Three-index conditions on a few orbitals: ClAlP, (5e, 5o)

The model geometry is linear, with these bond lengths in Å: Al–P 2.15; Al–Cl 2.09. H is the Coulomb Hamiltonian of 5 electrons in the 5 natural orbitals of a ²B₁ CASSCF/cc-pVDZ solution, with 20 inner orbitals (12 a₁, 4 b₁, 4 b₂) kept full. This finite model is defined by its integrals in double precision, and its lower bounds say nothing about the continuum.

Orbitals (C2v labels; main atomic weights; outer means beyond the valence shells):
1 (a₁): σ on P; P 3s 51%, P 3p 38%
2 (b₂): π(Al–P); P 3p 75%, Al 3p 24%
3 (b₁): π(Al–P); P 3p 81%, Al 3p 16%
4 (b₂): π*(Al–P); Al 3p 54%, P 3p 23%, non-valence 20%
5 (b₁): partly outer π

The determinant Φ with occupations |22100⟩ and unpaired spins up lies at −1042.1830 hartree. E is H's lowest doublet eigenvalue, in millihartree (mEh) from there, and −E will be called the correlation energy. On which orbitals must T1 and T2′ be imposed to mend the DQG lower bound?

Energy bounds are rounded outwards (lower ones down, upper ones up). The gaps and percentages that follow come from the printed numbers.

⟨H⟩ is linear in the one- and two-electron density matrices (the moments), so its minimum under conditions that every state obeys is a lower bound, here certified in interval arithmetic. The minimizing moments are called the optimum. With annihilators a, occupations n = a†a and their total N, ⟨B†B⟩ ≥ 0 for any linear combination B of monomials aa (D), a†a† (Q) or a†a (G). For aaa (T1) or a†aa (T2), the three-electron terms cancel in ⟨B†B + BB†⟩ ≥ 0. T2′ is ⟨B†B + CC†⟩ ≥ 0, where C is of type a†aa and B adds single annihilators to it. With S_z = S = 1/2, the sum rules are ⟨X(N↑ − 3)⟩ = ⟨X(N↓ − 2)⟩ = ⟨XS₊⟩ = 0 for X = 1 or a†a.

Full CI (20 ²B₁ functions) gives a state Ψ with the leading weights |22100⟩ 0.965, |20120⟩ 0.014, |21011⟩ 0.0083, |02201⟩ 0.0045, |02102⟩ 0.0042, |02120⟩ 0.0032 and occupations 1.976, 1.963, 0.996, 0.043, 0.022. Ψ proves E ≤ −26.5896 and is numerically exact, so a lower bound's gap to that is its own slack. DQG gives E ≥ −28.89 in 0.05 s, a gap of 2.3004 mEh, or 8.7% of the correlation energy.

Restricted to k orbitals, T1 and T2′ are matrices with one row for each operator, or C(2k,3) + 2k C(2k,2) + 2k rows. The DQG optimum, with (uncertified) occupations 1.968, 1.835, 1.122, 0.048, 0.027, violates them by over 10⁻⁵ on 8 of the 10 pairs, 10 of the 10 triples and 5 of the 5 quadruples of orbitals. An eigenvalue is the least value of a condition's mean square over B with coefficients of norm 1. Each line below adds the conditions on one of the most violated sets to DQG, or on all sets of a size at once, as separate matrices.
orbitals | rows | lowest eigenvalue | E ≥ | DQG gap closed
{3,5} | 32 | −0.0017 | −28.85 | 1.7%
{1,4} | 32 | −0.0016 | −28.87 | 0.9%
{1,2,4} | 116 | −0.0062 | −28.443 | 19%
{1,3,5} | 116 | −0.0043 | −28.377 | 22%
{2,4,5} | 116 | −0.0039 | −28.62 | 12%
{2,3,4,5} | 288 | −0.0094 | −26.956 | 84%
{1,2,3,4} | 288 | −0.0070 | −28.131 | 33%
{1,2,4,5} | 288 | −0.0063 | −27.985 | 39%
{1,3,4,5} | 288 | −0.0046 | −28.070 | 36%
all pairs | 320 | – | −28.81 | 3.5%
all triples | 1160 | – | −27.892 | 43%
all quadruples | 1440 | – | −26.838 | 89%

Now grow the best of those quadruples, 2, 3 [π(Al–P)], 4 [π*(Al–P)] and 5 [partly outer π], by adding each time the orbital that exposes the lowest eigenvalue. The DQG optimum violates T1 on the set. Take B₁ = a₅↓a₅↑a₃↑ and B₂ = a₅↑a₃↓a₃↑ (braces are anticommutators).
rounded mean of | Ψ | DQG
{B₁†, B₁} = n₃↑n₅↑n₅↓ + (1−n₃↑)(1−n₅↑)(1−n₅↓) = 1 − n₃↑ − n₅↑ − n₅↓ + n₃↑n₅↑ + n₃↑n₅↓ + n₅↑n₅↓ | 0.0049 | 0.0042
{B₂†, B₂} = n₃↑n₃↓n₅↑ + (1−n₃↑)(1−n₃↓)(1−n₅↑) | 0.0048 | 0.0004
{B₁†, B₂} = −[n₃↑n₅↑ − (1−n₃↑)(1−n₅↑)]a†₅↓a₃↓ = (1 − n₃↑ − n₅↑)a†₅↓a₃↓ | −0.0041 | −0.0036
In the last column the cross term's size exceeds the Cauchy–Schwarz limit √(0.0042×0.0004) = 0.0013. For B = B₁ + B₂, ⟨B†B + BB†⟩ = 0.0042 + 0.0004 − 2×0.0036 = −0.0026, against 0.0015 in Ψ.
The DQG optimum violates T2′ on the set. Take B₁ = a†₃↑a₅↓a₄↓ and B₂ = a†₅↑a₅↓a₂↓.
rounded mean of | Ψ | DQG
{B₁†, B₁} = (1−n₃↑)n₄↓n₅↓ + n₃↑(1−n₄↓)(1−n₅↓) = n₃↑ − n₃↑n₄↓ − n₃↑n₅↓ + n₄↓n₅↓ | 0.970 | 0.972
{B₂†, B₂} = n₂↓(1−n₅↑)n₅↓ + (1−n₂↓)n₅↑(1−n₅↓) | 0.005 | 0.003
{B₁†, B₂} = −[n₅↓ + (1−n₅↓)]a†₄↓a†₅↑a₃↑a₂↓ = −a†₄↓a†₅↑a₃↑a₂↓ | −0.070 | −0.078
For B = B₁ + 9B₂, the last column gives ⟨B†B + BB†⟩ = 0.972 + 81×0.003 − 18×0.078 = −0.189, against 0.115 in Ψ. With 288 rows on {2,3,4,5} (0.2 s), E ≥ −26.956: 84% of the DQG gap is closed.

Orbital 1 [σ on P] comes last. The previous optimum violates T1 on the enlarged set. Take B₁ = a₅↓a₄↓a₁↑ and B₂ = a₄↓a₃↓a₁↑.
rounded mean of | Ψ | optimum
{B₁†, B₁} = n₁↑n₄↓n₅↓ + (1−n₁↑)(1−n₄↓)(1−n₅↓) = 1 − n₁↑ − n₄↓ − n₅↓ + n₁↑n₄↓ + n₁↑n₅↓ + n₄↓n₅↓ | 0.00449 | 0.00451
{B₂†, B₂} = n₁↑n₃↓n₄↓ + (1−n₁↑)(1−n₃↓)(1−n₄↓) | 0.00425 | 0.00447
{B₁†, B₂} = −[n₁↑n₄↓ − (1−n₁↑)(1−n₄↓)]a†₅↓a₃↓ = (1 − n₁↑ − n₄↓)a†₅↓a₃↓ | 0.00437 | 0.00461
For B = B₁ − B₂, the last column gives ⟨B†B + BB†⟩ = 0.00451 + 0.00447 − 2×0.00461 = −0.00024, against 0.00000 in Ψ.
The previous optimum violates T2′ on the enlarged set. Take B₁ = n₁↑a₂↓, B₂ = n₁↓a₂↓ and B₃ = a†₁↑a₄↑a₁↓.
rounded mean of | Ψ | optimum
{B₁†, B₁} = n₁↑n₂↓ + n₁↑(1−n₂↓) = n₁↑ | 0.9879 | 0.9872
{B₂†, B₂} = n₁↓n₂↓ + n₁↓(1−n₂↓) | 0.9879 | 0.9865
{B₃†, B₃} = (1−n₁↑)n₁↓n₄↑ + n₁↑(1−n₁↓)(1−n₄↑) | 0.0000 | 0.0004
{B₁†, B₂} = n₁↑n₁↓n₂↓ + n₁↑n₁↓(1−n₂↓) = n₁↑n₁↓ | 0.9879 | 0.9865
{B₁†, B₃} = −a†₁↑a†₂↓a₁↑a†₁↑a₄↑a₁↓ = −a†₁↑a†₂↓a₄↑a₁↓ | 0.0000 | 0.0011
{B₂†, B₃} = −a†₁↑a₄↑a₁↓a†₁↓a†₂↓a₁↓ = a†₁↑a†₂↓a₄↑a₁↓ | 0.0000 | −0.0011
For B = B₁ − B₂ − B₃, the last column gives ⟨B†B + BB†⟩ = 0.9872 + 0.9865 + 0.0004 − 2×0.9865 − 2×0.0011 − 2×0.0011 = −0.0033, against 0.0000 in Ψ. With 580 rows on {1,2,3,4,5} (0.3 s), E ≥ −26.5954: 99.7% of the DQG gap is closed, and 0.0058 mEh (0.022% of the correlation energy) is left.

Leaving one orbital out loses part of the full gain, from DQG to T1 and T2′ on all orbitals:
orbital | occupation in Ψ | E ≥ | share of the full gain lost
1 [σ on P] | 1.976 | −26.956 | 16%
2 [π(Al–P)] | 1.963 | −28.070 | 64%
3 [π(Al–P)] | 0.996 | −27.985 | 61%
4 [π*(Al–P)] | 0.043 | −28.274 | 73%
5 [partly outer π] | 0.022 | −28.131 | 67%

So 4 of the 5 orbitals, with 50% of the rows, bring 84% of what all 5 gain.